Kambe's coupling scheme for a Heisenberg magnet on two tetrahedra that share an edge

Site i has spin sᵢ and spin vector Sᵢ (ħ = 1). Find the lowest eigenvalue E₀, and the fields h at which the magnetization jumps when −hΣᵢ Sᵢᶻ is added, for
  (a) H = 3S₁·S₂ + S₁·S₅ + S₁·S₆ + S₂·S₅ + S₂·S₆ + 2S₃·S₄ + S₃·S₅ + S₃·S₆ + S₄·S₅ + S₄·S₆ + S₅·S₆, with all spins 1
  (b) H = 6S₁·S₂ + 3S₁·S₅ + 3S₁·S₆ + 3S₂·S₅ + 3S₂·S₆ + S₃·S₄ + 3S₃·S₅ + 3S₃·S₆ + 3S₄·S₅ + 3S₄·S₆ + S₅·S₆, with all spins 1/2
  (c) H = −2S₁·S₂ + 3S₁·S₅ + 3S₁·S₆ + 3S₂·S₅ + 3S₂·S₆ + 3S₃·S₄ + 3S₃·S₅ + 3S₃·S₆ + 3S₄·S₅ + 3S₄·S₆ + 3S₅·S₆, with all spins 1/2
  (d) H = S₁·S₂ + 3S₁·S₅ + 3S₁·S₆ + 3S₂·S₅ + 3S₂·S₆ + 2S₃·S₄ + 3S₃·S₅ + 3S₃·S₆ + 3S₄·S₅ + 3S₄·S₆ + 4S₅·S₆, with all spins 1/2

(a) Let A = S₁ + S₂, B = S₃ + S₄, C = A + B, D = S₅ + S₆, S = C + D. Then
  H = 3S₁·S₂ + 2S₃·S₄ + S₅·S₆ + C·D = (3/2)A² + B² − (1/2)C² + (1/2)S² − 12.
These squares commute, a group of spin p has the square p(p + 1), and only the triangle rule ties their spins. For each spin of each group, keep the least sum of the terms within it, with the spins of its two parts that reach it:
  For A, spin 0 gives 0; 1 gives 3; 2 gives 9
  For B, spin 0 gives 0; 1 gives 2; 2 gives 6
  For C, spin 0 from (0, 0) gives 0; 1 from (0, 1) gives 2 − 1 = 1; 2 from (1, 1) gives 3 + 2 − 3 = 2; 3 from (1, 2) gives 3 + 6 − 6 = 3; 4 from (2, 2) gives 9 + 6 − 10 = 5
  For D, spin 0 gives 0; 1 gives 0; 2 gives 0
  For S, spin 0 from (0, 0) gives 0; 1 from (0, 1) gives 1; 2 from (0, 2) gives 3; 3 from (1, 2) gives 1 + 6 = 7; 4 from (2, 2) gives 2 + 10 = 12; 5 from (3, 2) gives 3 + 15 = 18; 6 from (4, 2) gives 5 + 21 = 26

So E₀ = −12, at total spin 0. Minimizing each square separately would give −22, 83% too low. The slopes of the lower convex hull of the last line are the fields: the magnetization jumps to 1 at h = 1, to 2 at h = 2, to 3 at h = 4, to 4 at h = 5, to 5 at h = 6 and to 6 at h = 8.

(b) With the same groups,
  H = 6S₁·S₂ + S₃·S₄ + S₅·S₆ + 3C·D = 3A² + (1/2)B² − (3/2)C² − D² + (3/2)S² − 6.
The least partial sums are
  For A, spin 0 gives 0; 1 gives 6
  For B, spin 0 gives 0; 1 gives 1
  For C, spin 0 from (0, 0) gives 0; 1 from (0, 1) gives 1 − 3 = −2; 2 from (1, 1) gives 6 + 1 − 9 = −2
  For D, spin 0 gives 0; 1 gives −2
  For S, spin 0 from (1, 1) gives −2 − 2 = −4; 1 from (1, 1) gives −2 − 2 + 3 = −1; 2 from (1, 1) gives −2 − 2 + 9 = 5; 3 from (2, 1) gives −2 − 2 + 18 = 14

So E₀ = −4 − 6 = −10, at total spin 0. Minimizing each square separately would give −17, 70% too low. The magnetization jumps to 1 at h = 3, to 2 at h = 6 and to 3 at h = 9.

(c) With the same groups,
  H = −2S₁·S₂ + 3S₃·S₄ + 3S₅·S₆ + 3C·D = −A² + (3/2)B² − (3/2)C² + (3/2)S² − 3.
The least partial sums are
  For A, spin 0 gives 0; 1 gives −2
  For B, spin 0 gives 0; 1 gives 3
  For C, spin 0 from (0, 0) gives 0; 1 from (1, 0) gives −2 − 3 = −5; 2 from (1, 1) gives −2 + 3 − 9 = −8
  For D, spin 0 gives 0; 1 gives 0
  For S, spin 0 from (1, 1) gives −5; 1 from (2, 1) gives −8 + 3 = −5; 2 from (2, 0) gives −8 + 9 = 1; 3 from (2, 1) gives −8 + 18 = 10

So E₀ = −5 − 3 = −8, at total spin 0 or 1. Minimizing each square separately would give −14, 75% too low. The magnetization jumps to 2 at h = 6 and to 3 at h = 9.

(d) With the same groups,
  H = S₁·S₂ + 2S₃·S₄ + 4S₅·S₆ + 3C·D = (1/2)A² + B² − (3/2)C² + (1/2)D² + (3/2)S² − 21/4.
The least partial sums are
  For A, spin 0 gives 0; 1 gives 1
  For B, spin 0 gives 0; 1 gives 2
  For C, spin 0 from (0, 0) gives 0; 1 from (1, 0) gives 1 − 3 = −2; 2 from (1, 1) gives 1 + 2 − 9 = −6
  For D, spin 0 gives 0; 1 gives 1
  For S, spin 0 from (1, 1) gives −2 + 1 = −1; 1 from (2, 1) gives −6 + 1 + 3 = −2; 2 from (2, 0) gives −6 + 9 = 3; 3 from (2, 1) gives −6 + 1 + 18 = 13

So E₀ = −2 − 21/4 = −29/4, at total spin 1. Minimizing each square separately would give −57/4, 97% too low. The magnetization jumps to 2 at h = 5 and to 3 at h = 10.